Ranking five arrangements of Li₂He⁶⁺ at R = 1.5 bohr

Two electrons move in the continuum around fixed charges Z = 3, 3 and 2. In atomic units Ĥ is the sum of h = −∇²/2 − ΣZ/r for each electron and the Coulomb energies among the electrons and among the centres. With R = 1.5, the shapes are:
(a) Li(1), He and Li(2) lie on a line in that order, with spacing R (D∞h)
(b) Li(1), Li(2) and He lie on a line in that order, with spacing R (C∞v)
(c) Li(1) and Li(2) are each a distance R from He, at an angle of 90° (C2v, in the yz plane)
(d) Li(1) and Li(2) are each a distance R from He, at an angle of 120° (C2v, in the yz plane)
(e) Li(1), Li(2) and He form an equilateral triangle of side R (C2v, in the yz plane)
How are their lowest singlets and triplets ordered?

Bounds are rounded outwards (lower ones down, upper ones up). Widths come from the printed bounds.

Each shape's own Coulomb energy, and certified bounds on its lowest one-electron levels, are:

shape | centres' energy | lower bounds on the levels of h
(a) | 2·6/1.5 + 9/3 = 11 | 1σg −6.970, 1σu −6.863, 2σg −5.621
(b) | 6/1.5 + 9/1.5 + 6/3 = 12 | 1σ −7.927, 2σ −7.074, 3σ −4.985
(c) | 2·6/1.5 + 9/2.121 ≈ 12.243 | 1a₁ −7.470, 1b₂ −7.219, 2a₁ −5.715
(d) | 2·6/1.5 + 9/2.598 ≈ 11.464 | 1a₁ −7.148, 1b₂ −7.004, 2a₁ −5.657
(e) | 2·6/1.5 + 9/1.5 = 14 | 1a₁ −8.243, 1b₂ −7.519, 2a₁ −5.843

The electrons' repulsion is positive, so filling those levels gives a lower bound, called bare. Bazley's bound restores part of the repulsion, by the Cauchy–Schwarz inequality 1/r₁₂ ≥ (Q r₁₂ Q)⁻¹ on a set Q of orbital pairs. Correlated Gaussians give the upper bound. If that lies below Bazley's bound ρ on the next level of the same symmetry (or a later one, if several are treated together), their residual, weighted by the inverse kinetic energy, gives a third lower bound (Temple and Lehmann). The lowest singlet has no node and so is totally symmetric, while for other spins the lower bounds are taken over every symmetry and Gaussians are tried in the likeliest. The leading configurations' weights are uncertified. Energies below include the centres' own, unrounded. Each enclosure's width is divided by the difference between the table's highest and lowest upper bounds, and braces group overlapping enclosures.

singlet | lowest found | bare | Bazley | best enclosure | width
(a) | ¹Σg⁺ (1σg)² 59% | −2.940 | −2.471 | [−2.4663453, −2.4663207] | 0.0021%
(b) | ¹Σ⁺ (1σ)² 70% | −3.854 | −2.658 | [−2.609888, −2.609666] | 0.019%
(c) | ¹A₁ (1a₁)² 72% | −2.698 | −1.995 | [−1.9617934, −1.9617288] | 0.0054%
(d) | ¹A₁ (1a₁)² 63% | −2.832 | −2.283 | [−2.2711393, −2.2710919] | 0.0040%
(e) | ¹A₁ (1a₁)² 90% | −2.486 | −1.455 | [−1.4180986, −1.4180510] | 0.0040%

So (b) < (a) < (d) < (c) < (e), with (b) the lowest of these by at least 0.1433207. Of 10 comparisons with the upper bounds, the bare bounds settle 1, Bazley's 10 and the best 10. Without the centres' energy the order is (e) < (b) < (c) < (d) < (a).

triplet | lowest found | bare | Bazley | best enclosure | width
(a) | ³Σu⁺ 1σg 1σu over 99% | −2.833 | −2.461 | [−2.4572022, −2.4571586] | 0.0031%
(b) | ³Σ⁺ 1σ 2σ over 99% | −3.001 | −2.329 | [−2.3166467, −2.3165994] | 0.0034%
(c) | ³B₂ 1a₁ 1b₂ over 99% | −2.447 | −1.934 | [−1.9030525, −1.9030356] | 0.0012%
(d) | ³B₂ 1a₁ 1b₂ over 99% | −2.688 | −2.263 | [−2.2526911, −2.2526723] | 0.0013%
(e) | ³B₂ 1a₁ 1b₂ over 99% | −1.762 | −1.061 | [−1.0487000, −1.0486888] | 0.00080%

So (a) < (b) < (d) < (c) < (e), with (a) the lowest of these by at least 0.1405119. Of 10 comparisons with the upper bounds, the bare bounds settle 5, Bazley's 10 and the best 10. Without the centres' energy the order is (e) < (b) < (c) < (d) < (a).